The ground state's angular momentum in a quantum ring in a non-uniform field

The Hamiltonian H = (−i∇ − A)² − 6r² acts on the continuum ring 1/3 < r < 1, with ∂ψ/∂r = 0 at r = 1/3 and ψ = 0 at r = 1. The field is B = 10 − 4r², in the hole too, so A_φ = 5r − r³. Which angular factor e^(imφ) has the lowest level E, and what is E?

Bounds are rounded outwards (lower ones down, upper ones up). Gaps come from the printed numbers.

The enclosed flux is Φ = 5r² − r⁴ quanta, and sector m has the potential (m − Φ)²/r² − 6r². Since 44/81 ≤ Φ ≤ 4, any m < 0 or m > 4 has a higher potential everywhere than the nearer of those two, and can't be lowest. Put r = 1/3 + (2/3)x and call the radial function f(x). For f > 0 obeying the boundary conditions, a sector's lowest level lies within the range of Hf/f (Barta). When its numerator and denominator are expanded in x^j(1 − x)^(n − j), with n the larger degree, Hf/f is a weighted mean of the ratios of their coefficients. Numerical solutions suggest separating the sectors at 9.

m = 1: Hf = [−(6561 + 26244x + 26244x²)f″ − (13122 + 26244x)f′ + (3532 − 66464x + 25504x² + 161920x³ + 26944x⁴ − 61952x⁵ − 15872x⁶ + 4096x⁷ + 1024x⁸)f]/(2916 + 11664x + 11664x²), with f′(0) = 0.
  f = (1 − x)(5 + 5x − 3x² − 3x³ + 2x⁴), f′ = −16x + 20x³ − 10x⁴,
  Hf/f = (30659 + 105043x + 241396x² + 183064x³ − 59484x⁴ − 217560x⁵ − 226176x⁶ + 92496x⁷ + 78240x⁸ − 20864x⁹ − 11776x¹⁰ + 1280x¹¹ + 512x¹²)/(3645 + 18225x + 26973x² + 3645x³ − 16038x⁴ − 2916x⁵ + 5832x⁶).
The ratios are 30659/3645 ≈ 8.41, 472951/61965 ≈ 7.63, 3420363/468018 ≈ 7.31, 15119369/2077650 ≈ 7.28, 44959212/6041952 ≈ 7.44, 93810510/12137850 ≈ 7.73, 139514670/17294796 ≈ 8.07, 147545226/17638884 ≈ 8.36, 108969219/12804885 ≈ 8.51, 54169803/6468417 ≈ 8.37, 16947063/2165130 ≈ 7.83, 2919645/433026 ≈ 6.74, 196830/39366 ≈ 5.00, all below 9.

m = 0: Hf = [−(6561 + 13122x)f″ − 13122f′ + (5800 + 33392x + 59808x² + 21568x³ − 26560x⁴ − 8832x⁵ + 1792x⁶ + 512x⁷)f]/(2916 + 5832x).
  f = (1 − x)(7 + 7x − 5x²), f′ = −24x + 15x²,
  Hf/f = (99032 + 432417x + 311700x² + 201336x³ − 166992x⁴ − 177792x⁵ + 41760x⁶ + 30144x⁷ − 2688x⁸ − 1280x⁹)/(10206 + 30618x + 13122x² − 14580x³).
The ratios are 99032/10206 ≈ 9.70, 1323705/122472 ≈ 10.81, 7336188/625482 ≈ 11.73, 22809600/1791882 ≈ 12.73, 44280108/3188646 ≈ 13.89, 55664010/3669786 ≈ 15.17, 45130932/2739582 ≈ 16.47, 22657320/1281582 ≈ 17.68, 6377292/341172 ≈ 18.69, 767637/39366 ≈ 19.50, all above 9.

m = 2: Hf = [−(6561 + 26244x + 26244x²)f″ − (13122 + 26244x)f′ + (53752 − 177920x − 75584x² + 182656x³ + 37312x⁴ − 61952x⁵ − 15872x⁶ + 4096x⁷ + 1024x⁸)f]/(2916 + 11664x + 11664x²).
  f = (1 − x)(7 + 7x + 18x² − 39x³ + 25x⁴ − 6x⁵), f′ = 22x − 171x² + 256x³ − 155x⁴ + 36x⁵,
  Hf/f = (115961 + 182146x + 2726101x² − 2136911x³ − 506070x⁴ + 3480648x⁵ − 3909408x⁶ + 1183584x⁷ + 1001568x⁸ − 536384x⁹ − 83200x¹⁰ + 78848x¹¹ + 512x¹² − 3072x¹³)/(10206 + 51030x + 107892x² + 88938x³ − 86022x⁴ − 90396x⁵ + 110808x⁶ − 34992x⁷).
The ratios are 115961/10206 ≈ 11.36, 1689639/183708 ≈ 9.20, 13956811/1516320 ≈ 9.20, 73036682/7562646 ≈ 9.66, 251044610/25261308 ≈ 9.94, 591975765/59334768 ≈ 9.98, 992149974/100497024 ≈ 9.87, 1206765324/124172028 ≈ 9.72, 1071615501/112025430 ≈ 9.57, 689212881/73025388 ≈ 9.44, 313650063/33510672 ≈ 9.36, 96363594/10274526 ≈ 9.38, 18108360/1889568 ≈ 9.58, 1594323/157464 ≈ 10.13, all above 9.

m = 3: Hf = [−(6561 + 26244x + 26244x²)f″ − (13122 + 26244x)f′ + (156460 − 289376x − 176672x² + 203392x³ + 47680x⁴ − 61952x⁵ − 15872x⁶ + 4096x⁷ + 1024x⁸)f]/(2916 + 11664x + 11664x²).
  f = (1 − x)(3 + 3x + 5x² − 5x³), f′ = 4x − 30x² + 20x³,
  Hf/f = (110784 − 47199x + 239699x² − 12375x³ + 329184x⁴ + 464376x⁵ − 253008x⁶ − 145872x⁷ + 61440x⁸ + 25728x⁹ − 3840x¹⁰ − 1280x¹¹)/(2187 + 10935x + 21141x² + 19683x³ − 14580x⁵).
The ratios are 110784/2187 ≈ 50.66, 1171425/34992 ≈ 33.48, 5860829/250776 ≈ 23.37, 18300321/1062882 ≈ 17.22, 39754188/2952450 ≈ 13.46, 63827298/5619132 ≈ 11.36, 78243246/7444548 ≈ 10.51, 73058922/6840936 ≈ 10.68, 49814028/4259547 ≈ 11.69, 22935069/1705860 ≈ 13.44, 6278877/393660 ≈ 15.95, 767637/39366 ≈ 19.50, all above 9.

m = 4: Hf = [−(6561 + 26244x + 26244x²)f″ − (13122 + 26244x)f′ + (311656 − 400832x − 277760x² + 224128x³ + 58048x⁴ − 61952x⁵ − 15872x⁶ + 4096x⁷ + 1024x⁸)f]/(2916 + 11664x + 11664x²).
  f = (1 − x)(1 + x + 5x² − 4x³), f′ = 8x − 27x² + 16x³,
  Hf/f = (129584 − 51149x + 951602x² − 812400x³ + 248352x⁴ + 1113888x⁵ − 342048x⁶ − 276864x⁷ + 86784x⁸ + 42496x⁹ − 5632x¹⁰ − 2048x¹¹)/(1458 + 7290x + 18954x² + 29160x³ + 5832x⁴ − 23328x⁵).
The ratios are 129584/1458 ≈ 88.88, 1374275/23328 ≈ 58.91, 7567232/172044 ≈ 43.98, 26831673/768366 ≈ 34.92, 64631664/2277396 ≈ 28.38, 109166238/4630608 ≈ 23.57, 132942384/6514344 ≈ 20.41, 118468818/6295644 ≈ 18.82, 76212576/4078026 ≈ 18.69, 33480783/1679616 ≈ 19.93, 8922960/393660 ≈ 22.67, 1082565/39366 ≈ 27.50, all above 9.

So the ground state has m = 1. Polynomials fitted to flatten Hf/f about the numerical energies, checked exactly, for it and for m = 2, which lies about 1.95 higher:
degree | E ≥ | E ≤ | m = 2 level ≥ | ≤ | E's gap/splitting | seconds
3 | 6.9 | 12.5 | 5 | 27 | 2.9 | 0.008
4 | 7.0 | 10.7 | 7 | 21 | 1.9 | 0.01
6 | 7.69 | 7.90 | 9.2 | 10.4 | 0.11 | 0.02
8 | 7.777 | 7.803 | 9.62 | 9.86 | 0.013 | 0.03
11 | 7.7890 | 7.7901 | 9.7312 | 9.7411 | 5.6e-4 | 0.04
15 | 7.7895441 | 7.7895537 | 9.73600 | 9.73612 | 4.9e-6 | 0.07

The candidate sectors' lowest levels are about 13.152 (m = 0), 7.790 (m = 1), 9.736 (m = 2), 16.919 (m = 3) and 27.002 (m = 4).

The lowest sector as B is scaled:
factor | m | lower | upper
0.3 | 0 | 6.9319 | 6.9321
0.55 | 1 | 7.1212 | 7.1213
0.85 | 1 | 7.2773 | 7.2774
1 | 1 | 7.7895 | 7.7896
1.1 | 1 | 8.2831 | 8.2832